Delsarte–Yudin bounds for 50 particles on the sphere S² with the inverse-cube repulsion 1/r³

N = 50 classical particles lie on the unit sphere in ℝ³, and r is the chord between two. The energy E sums 1/r³ over all 1225 pairs, and E₀ is its minimum.

Bounds are rounded outwards (lower ones down, upper ones up). Gaps come from the printed bounds.

With t = x·y = 1 − r²/2, a pair has f(t) = 1/(2 − 2t)^(3/2). The zonal polynomials of S² are P₁ = t, P₂ = (3t² − 1)/2, P₃ = (5t³ − 3t)/2, P₄ = (35t⁴ − 30t² + 3)/8, P₅ = (63t⁵ − 70t³ + 15t)/8, P₆ = (231t⁶ − 315t⁴ + 105t² − 5)/16, P₇ = (429t⁷ − 693t⁵ + 315t³ − 35t)/16, … By the addition theorem, each structure factor S_k = 1 + (1/25) Σ_pairs P_k(t) is a sum of squares. For h = Σ c_k P_k,
E = 1250 c₀ − 25 h(1) + Σ_pairs (f − h) + 25 Σ_(k≥1) c_k S_k,
so E₀ ≥ 1250 c₀ − 25 h(1) if h ≤ f and c₁, c₂, … ≥ 0.

Where should h touch f? The uniform moments are ⟨t^j⟩ = 0, 1/3, 0, 1/5, 0, 1/7, 0, 1/9, 0, … If S₁ to S_m vanished, a particle's 49 partners would have Σ t^j = 50⟨t^j⟩ − 1 = −1, 47/3, −1, 9, −1, 43/7, −1, 41/9, −1, … up to j = m. Rule m, the Gauss or Radau quadrature for these sums, puts w partners at each root t of a polynomial. As f's derivatives are nonnegative, its Hermite interpolant there is an h ≤ f. Each has c_k ≥ 0, and proves E₀ ≥ 25 Σ w f. The last column is the rule's own 1 + Σ w P_(m+1)(t), which no real configuration can make negative. The table skips some m, and its entries are calculated from the unrounded t and w.
m | polynomial | t (w) | f(t) | lower bound | S_(m+1)
1 | 49t + 1 | −0.020 (49) | 0.3430 | 420 | −23
2 | (t + 1)(36t − 11) | −1 (12.23), 11/36 (36.77) | 0.1250, 0.6109 | 599 | −25
3 | 69t² + 3t − 22 | −0.587 (24.44), 0.543 (24.56) | 0.1769, 1.146 | 811 | −17
4 | (t + 1)(55t² − 19t − 11) | −1 (5.42), −0.307 (25.03), 0.652 (18.55) | 0.1250, 0.2367, 1.723 | 964 | −18
7 | 119t⁴ + 14t³ − 96t² − 6t + 9 | −0.866 (8.41), −0.361 (15.78), 0.298 (15.85), 0.812 (8.95) | 0.1387, 0.2226, 0.6010, 4.320 | 1321 | −11
9 | 315t⁵ + 63t⁴ − 322t³ − 42t² + 63t + 3 | −0.911 (5.64), −0.561 (11.4), −0.047 (13.61), 0.472 (11.68), 0.846 (6.67) | 0.1339, 0.1813, 0.3302, 0.9223, 5.839 | 1426.2 | −7.4
11 | 1617t⁶ + 693t⁵ − 1890t⁴ − 630t³ + 525t² + 105t − 20 | −0.940 (3.79), −0.699 (8.06), −0.318 (10.69), 0.127 (11.16), 0.545 (9.43), 0.857 (5.88) | 0.1308, 0.1596, 0.2337, 0.4333, 1.153, 6.509 | 1456.6 | −0.87
12 | (t + 1)(858t⁶ + 297t⁵ − 990t⁴ − 270t³ + 270t² + 45t − 10) | −1 (0.51), −0.913 (4.02), −0.672 (7.88), −0.300 (10.43), 0.135 (10.96), 0.548 (9.34), 0.857 (5.86) | 0.1250, 0.1337, 0.1635, 0.2384, 0.4393, 1.162, 6.525 | 1457.1 | 9.5
At m = 13, the rule has a root outside (−1, 1). Rule 12 has S₁₄ = 6.7, S₁₅ = −6.8, S₁₆ = 1.3, S₁₇ = −0.57, S₁₈ = 0.67.

For an explicit h of degree 7, round the nodes to −0.9, −0.9, −0.4, −0.4, 0.3, 0.3, 0.8, 0.8 (doubled where h is tangent). Calculated unrounded and shown to 4 decimals, f's divided differences are
order 0: 0.135, 0.135, 0.2134, 0.2134, 0.6037, 0.6037, 3.9528, 3.9528
order 1: 0.1066, 0.1569, 0.2287, 0.5575, 1.2936, 6.6983, 29.6464
order 2: 0.1006, 0.1436, 0.4697, 1.0516, 10.8095, 45.896
order 3: 0.086, 0.2718, 0.8312, 8.1316, 70.1732
order 4: 0.1548, 0.4662, 6.0836, 51.7013
order 5: 0.2595, 3.3044, 38.0148
order 6: 1.7911, 20.4179
order 7: 10.9569
h = 0.135 + 0.1066(t + 0.9) + 0.1006(t + 0.9)² + 0.086(t + 0.9)²(t + 0.4) + 0.1548(t + 0.9)²(t + 0.4)² + 0.2595(t + 0.9)²(t + 0.4)²(t − 0.3) + 1.7911(t + 0.9)²(t + 0.4)²(t − 0.3)² + 10.9569(t + 0.9)²(t + 0.4)²(t − 0.3)²(t − 0.8)
= 0.2689 + 0.6075t + 2.2894t² + 0.4796t³ − 8.8284t⁴ − 3.3899t⁵ + 14.9394t⁶ + 10.9569t⁷
= 1.4005 + 3.0948 P₁ + 3.5954 P₂ + 3.3336 P₃ + 2.6385 P₄ + 1.8171 P₅ + 1.0348 P₆ + 0.4086 P₇.
Here f − h = (t + 0.9)²(t + 0.4)²(t − 0.3)²(t − 0.8)² f⁽⁸⁾(ξ)/40320 ≥ 0, h(1) = 17.323 and E₀ ≥ 1317.

Rule 12 violates S₁₅ ≥ 0. Linear programs go further, with h ≤ f proved in interval arithmetic.
degree | k > 12 held at S_k ≈ 0 | nearest shells t (w) with w ≥ 0.01, uncertified | lower bound | next S_k ≤ −0.002 (k ≤ 34) | seconds
15 | 15 | 0.148 (10.43), 0.55 (9.22), 0.857 (5.84) | 1457.5 | S₁₆ = −2.9 | 0.09
16 | 15, 16 | 0.164 (9.48), 0.552 (9.13), 0.857 (5.84) | 1457.8 | S₁₇ = −4.7 | 0.1
17 | 15, 16, 17 | 0.268 (4.68), 0.561 (8.55), 0.858 (5.78) | 1459.0 | S₁₈ = −2.6 | 0.1
18 | 15, 16, 17, 18 | 0.337 (3.4), 0.566 (8.12), 0.858 (5.77) | 1459.31 | S₁₉ = −4.0 | 0.1
34 | 15, 16, 17, 18, 19, 20, 21, 26, 30, 31, 32 | 0.488 (5.43), 0.606 (4.44), 0.859 (5.68) | 1460.80 | – | 0.2

The best of 1000 numerical descents has, numerically, the point group D6d, 5 kinds of site (12 + 12 + 12 + 12 + 2) and the Delaunay coordinations 5 (×12), 6 (×38), with t from −1 to 0.875. Its verified energy gives 1460.80 ≤ E₀ ≤ 1469.24. Relative to the upper bound, the gap is 71% at degree 1, 59% at 2, 45% at 3, 34% at 4, 10% at 7, 2.9% at 9, 0.86% at 11, 0.83% at 12, 0.80% at 15, 0.78% at 16, 0.70% at 17, 0.68% at 18 and 0.57% at 34.

Of the remaining gap of 8.44, Σ (f − h) supplies 57.8% (all shares are uncertified, and from unrounded values). Here the trial's pairs are assigned to the relaxed optimum's nearest shell in t, for the first 7 of 12:
r | partners, relaxed | partners, trial | share of gap
0.532 | 5.68 | 5.76 | 47.3%
0.888 | 4.44 | 4.32 | 1.5%
1.012 | 5.43 | 6 | 0.3%
1.220 | 0.39 | 1.44 | under 0.1%
1.292 | 6.45 | 5.28 | under 0.1%
1.405 | 4.72 | 4.32 | under 0.1%
1.560 | 1.09 | 1.44 | under 0.1%
The S_k supply 42.2%, with 12.8% from those that the next table leaves out. Forbidding P_k at degree 34 adds the last column to the relative gap. A 0 means zero within the solvers' tolerance.
k | c_k | relaxed S_k | trial S_k | share of gap | loss
1 | 4.34 | 0 | 0 | 0% | 85%
2 | 5.43 | 0 | 0.00065 | 1.0% | 67%
4 | 5.07 | 0 | 0.0026 | 3.9% | 39%
9 | 0.835 | 0 | 0.049 | 12.2% | 4.4%
10 | 0.373 | 0 | 0.0057 | 0.6% | 2.0%
11 | 0.138 | 0 | 0.024 | 1.0% | 0.61%
12 | 0 | 1.6 | 2.7 | 0% | 0
13 | 0 | 8.3 | 6.6 | 0% | 0
14 | 0 | 1.3 | 1.1 | 0% | 0
15 | 0.0524 | 0 | 0.14 | 2.2% | 0.15%
16 | 0.0542 | 0 | 0.53 | 8.5% | 0.11%

No slack term can exceed the gap, so a ground state has every r ≥ 0.33 (by interval bounds on the last f − h; the trial's least is 0.501) and S₁ ≤ 8.44/(25c₁) ≤ 0.078, or |Σx| ≤ 2.0.